Weighted clusters for a compass–Heisenberg-type model on an eight-coordinated hexagonal net, K = (1, 1), J = −0.3

Spins 1/2 with Pauli matrices σ = (X, Y, Z) sit on an infinite eight-coordinated hexagonal net. Its 3D cell has six sites (A1 to A6), and A4(1,1,0) is A4 shifted by (1,1,0) cells. Each cell's 24 bonds form two symmetry classes:
class 1, K₁ = 1: x-bonds A1–A4, A1–A4(1,1,0), A1–A6, A1–A6(1,0,0), A2–A3, A2–A3(0,1,0), A2–A5, A2–A5(−1,0,0), A3–A5, A3–A5(−1,−1,0), A4–A6, A4–A6(0,−1,0) (making sheets)
class 2, K₂ = 1: y-bonds A1–A2, A1–A2(1,0,1), A1–A3, A1–A3(1,1,1), A2–A4, A2–A4(0,1,−1), A3–A6, A3–A6(0,−1,−1), A4–A5, A4–A5(−1,−1,1), A5–A6, A5–A6(1,0,−1) (making a connected net)
H = Σ K σᵞᵢσᵞⱼ + J Σ σᵢ·σⱼ counts each bond once, with J = −0.3. Here γ is the bond's own axis. Bound the ground-state energy per site, e.

Bounds are rounded outwards (lower ones down, upper ones up). Unless stated otherwise, gaps and percentages come from the printed numbers.

Let k₁, k₂ be the means of ⟨σᵞσᵞ⟩ over each class and c₁, c₂ those of ⟨σ·σ⟩ over each class. Then e = 2k₁ + 2k₂ − 0.6 c₁ − 0.6 c₂. One bond is diagonal in Bell states, with levels −0.1, −1.3, 0.7, 0.7. Term by term, e ≥ −4 × 1.3 = −5.2000.

Any state bounds e from above. These repeat a unit along the given cell vectors, perhaps with commuting or disjoint gates on top, so that interval arithmetic can evaluate them on the infinite lattice.
optimized unit | repeated by | e ≤
six unentangled spins | (1,0,0) (0,1,0) (0,0,1) | −2 + 10⁻⁶
six spins with 24 commuting gates exp(−iθSᶻSᶻ), one a bond, in local axes | (1,0,0) (0,1,0) (0,0,1) | −2.1739
one 12-site cluster | (1,2,0) (1,0,0) (0,0,1) | −2.1014
two 12-site clusters joined by six 4-site gates | (1,0,1) (1,0,−1) (0,2,0) | −2.1485

For Anderson's cluster bound, spread one cell's total couplings, 12 for k₁, 12 for k₂, −3.6 for c₁ and −3.6 for c₂, over the matching terms in a cluster, to make an operator W. Averaged over its symmetry copies, ⟨W⟩ = 6e in the ground state, so e ≥ λ/6 for its lowest eigenvalue λ. The weights can be tuned, and other terms added with weights that cancel over equivalent places, since neither changes that average. These are six of 50 clusters tried with tuned weights, each the best trade-off of bound and simplicity in its size range, except IV, picked as a weaker contrast:
I, a triangle with two of its 15 neighbours: A1, A2, A3, A4, A6
II, a triangle with four of its 15 neighbours: A1, A2, A3, A4, A6, A6(1,0,0), A4(1,1,0)
III, A1 with its eight neighbours: A1, A4, A6, A6(1,0,0), A4(1,1,0), A2, A3, A2(1,0,1), A3(1,1,1)
IV, a class-1 triangle with six of its 15 neighbours: A1, A4, A6, A2(1,0,1), A2(0,−1,1), A3(0,1,1), A5(−1,0,1), A3(1,1,1), A5(−1,−1,1)
V, A1 with its eight neighbours and two further sites: A1, A4, A6, A6(1,0,0), A4(1,1,0), A5, A5(0,0,1), A2, A3, A2(1,0,1), A3(1,1,1)
VI, a triangle with nine of its 15 neighbours and one further site: A1, A2, A3, A5, A4, A6, A6(1,0,0), A4(1,1,0), A5(0,0,1), A2(1,0,1), A3(1,1,1), A2(0,−1,0), A3(0,1,0)

The table has certified lower bounds on e, with the number of free weights in brackets. The gap is from a row's best bound to the best trial state's energy, relative to that energy's magnitude, 2.1739.
cluster | sites | bonds by class | equal weights | tuned weights | added pair terms | added four-site terms | gap | seconds
I | 5 | 4+4 | −2.5498 | −2.5197 (6) | −2.5095 (12) | −2.5095 (27) | 15% | 0.1
II | 7 | 7+4 | −2.5584 | −2.3410 (10) | −2.3176 (20) | −2.3154 (59) | 6.5% | 0.6
III | 9 | 8+8 | −2.4582 | −2.2363 (6) | −2.2093 (12) | not run | 1.6% | 1
IV | 9 | 6+6 | −2.6475 | −2.4618 (2) | −2.4248 (4) | none free | 12% | 0.5
V | 11 | 12+12 | −2.3562 | −2.2241 (10) | −2.1981 (23) | not run | 1.1% | 4
VI | 13 | 14+12 | −2.3603 | −2.2206 (26) | −2.1965 (88)* | not run | 1.0% | 82
A * marks a search that stopped early. On VI, tuned weights close 75% of the gap from −2.3603 and added pair terms 13%. The 7 sites of II beat the 9 of IV by 0.1094.

Number the sites of V from 1 to 11. Each row's terms share its weight evenly.
for | terms | equal weight | mean in a ground state of that W | tuned weight
k₁ | 1–2, 1–3, 1–4, 1–5 | 4 | −0.143 | 9.96
k₁ | 2–3, 4–5 | 2 | −0.258 | 0.04
k₁ | 6–8, 6–9, 7–10, 7–11 | 4 | −0.211 | 1.16
k₁ | 8–9, 10–11 | 2 | −0.234 | 0.84
k₂ | 1–8, 1–9, 1–10, 1–11 | 4 | −0.795 | 14.83
k₂ | 2–6, 3–6, 4–7, 5–7 | 4 | −0.825 | 0.42
k₂ | 2–8, 3–9, 4–11, 5–10 | 4 | −0.835 | −3.25
c₁ | 1–2, 1–3, 1–4, 1–5 | −1.2 | 0.895 | −5.69
c₁ | 2–3, 4–5 | −0.6 | 0.953 | 0.67
c₁ | 6–8, 6–9, 7–10, 7–11 | −1.2 | 0.970 | 0.04
c₁ | 8–9, 10–11 | −0.6 | 0.953 | 1.38
c₂ | 1–8, 1–9, 1–10, 1–11 | −1.2 | −0.500 | −3.01
c₂ | 2–6, 3–6, 4–7, 5–7 | −1.2 | −0.372 | −0.04
c₂ | 2–8, 3–9, 4–11, 5–10 | −1.2 | −0.345 | −0.55
Equal weights let k₁ be −0.258 on 2–3 but −0.143 on the equivalent 1–2. Tuning gives these two terms the weights 0.020 and 2.5, and both means become −0.127 in a mixture of the tuned W's lowest states. With these rounded weights, interval Cholesky factorization proves W ≥ −13.3469, so e ≥ −2.2245. The table's −2.2241 comes from a separate certificate, with the weights tuned to seven decimals.

That optimum still tells apart operators that the lattice makes equivalent. Added terms equalize the sets (a) and (b) in turn, each the best of up to four tried, using four of the 13 further free weights.
set | added terms | mean just before its turn | weight
(a) | Y₁Y₂, Y₁Y₃, Y₁Y₄, Y₁Y₅ | 0.867 | −5.353
(a) | Y₂Y₃, Y₄Y₅ | 0.872 | 2.151
(a) | Y₆Y₈, Y₆Y₉, Y₇Y₁₀, Y₇Y₁₁ | 0.925 | 1.521
(a) | Y₈Y₉, Y₁₀Y₁₁ | 0.935 | 1.681
(b) | Y₁Y₆, Y₁Y₇ | −0.842 | 1.776
(b) | Y₃Y₈, Y₂Y₉, Y₄Y₁₀, Y₅Y₁₁ | −0.898 | −1.776
The 14 earlier weights are now 9.878, 0.896, 0.599, 0.627, 13.523, −0.141, −1.382, −4.032, 0.265, −0.11, 0.277, −3.444, 0.003, −0.159. With this rounding, W ≥ −13.1935, so e ≥ −2.1990, a gain of 0.0255. With unrounded weights, the two steps bring 73% and 27% of the gain. The table's −2.1981 comes from a separate certificate, with all 23 free weights tuned to seven decimals.

The best lower bound is the table's entry for VI with added pair terms, whose certificate isn't printed. So −2.1965 ≤ e ≤ −2.1739, which is 0.1739 to 0.1965 below the unentangled state's −2.
uncertified mean | optimum of cluster VI | best trial state | difference × coefficient in e
k₁ | −0.1285 | −0.1097 | 0.0376
k₂ | −0.8824 | −0.9205 | −0.0762
c₁ | 0.9411 | 0.9495 | −0.0050
c₂ | −0.6506 | −0.7603 | 0.0658
The last column adds up to 0.0222, which differs from cluster VI's gap of 0.0226 as its optimum's means are only approximate.

Retuning cluster V, without added terms, at other values of J gives these bounds, beside its uncertified means:
J | e ≥ | k₁ | k₂ | c₁ | c₂
−0.9 | −3.8335 | −0.10 | −0.13 | 0.98 | 0.90
−0.7 | −3.0985 | −0.11 | −0.19 | 0.97 | 0.81
−0.5 | −2.4673 | −0.14 | −0.54 | 0.96 | 0.16
−0.1 | −2.1450 | −0.13 | −0.93 | 0.95 | −0.85
0.1 | −2.1414 | −0.13 | −0.93 | 0.93 | −1.02
0.5 | −2.7554 | −0.29 | −0.34 | −0.67 | −0.82
Used as a trial state at another J, the original ground state has energy e + (2c₁ + 2c₂)(J + 0.3), which can't be below that row's bound. Since e ≤ −2.1739, J = −0.1 gives 2c₁ + 2c₂ ≥ (−2.1450 + 2.1739)/0.2 ≥ 0.144 and J = −0.5 gives 2c₁ + 2c₂ ≤ (−2.4673 + 2.1739)/(−0.2) ≤ 1.467.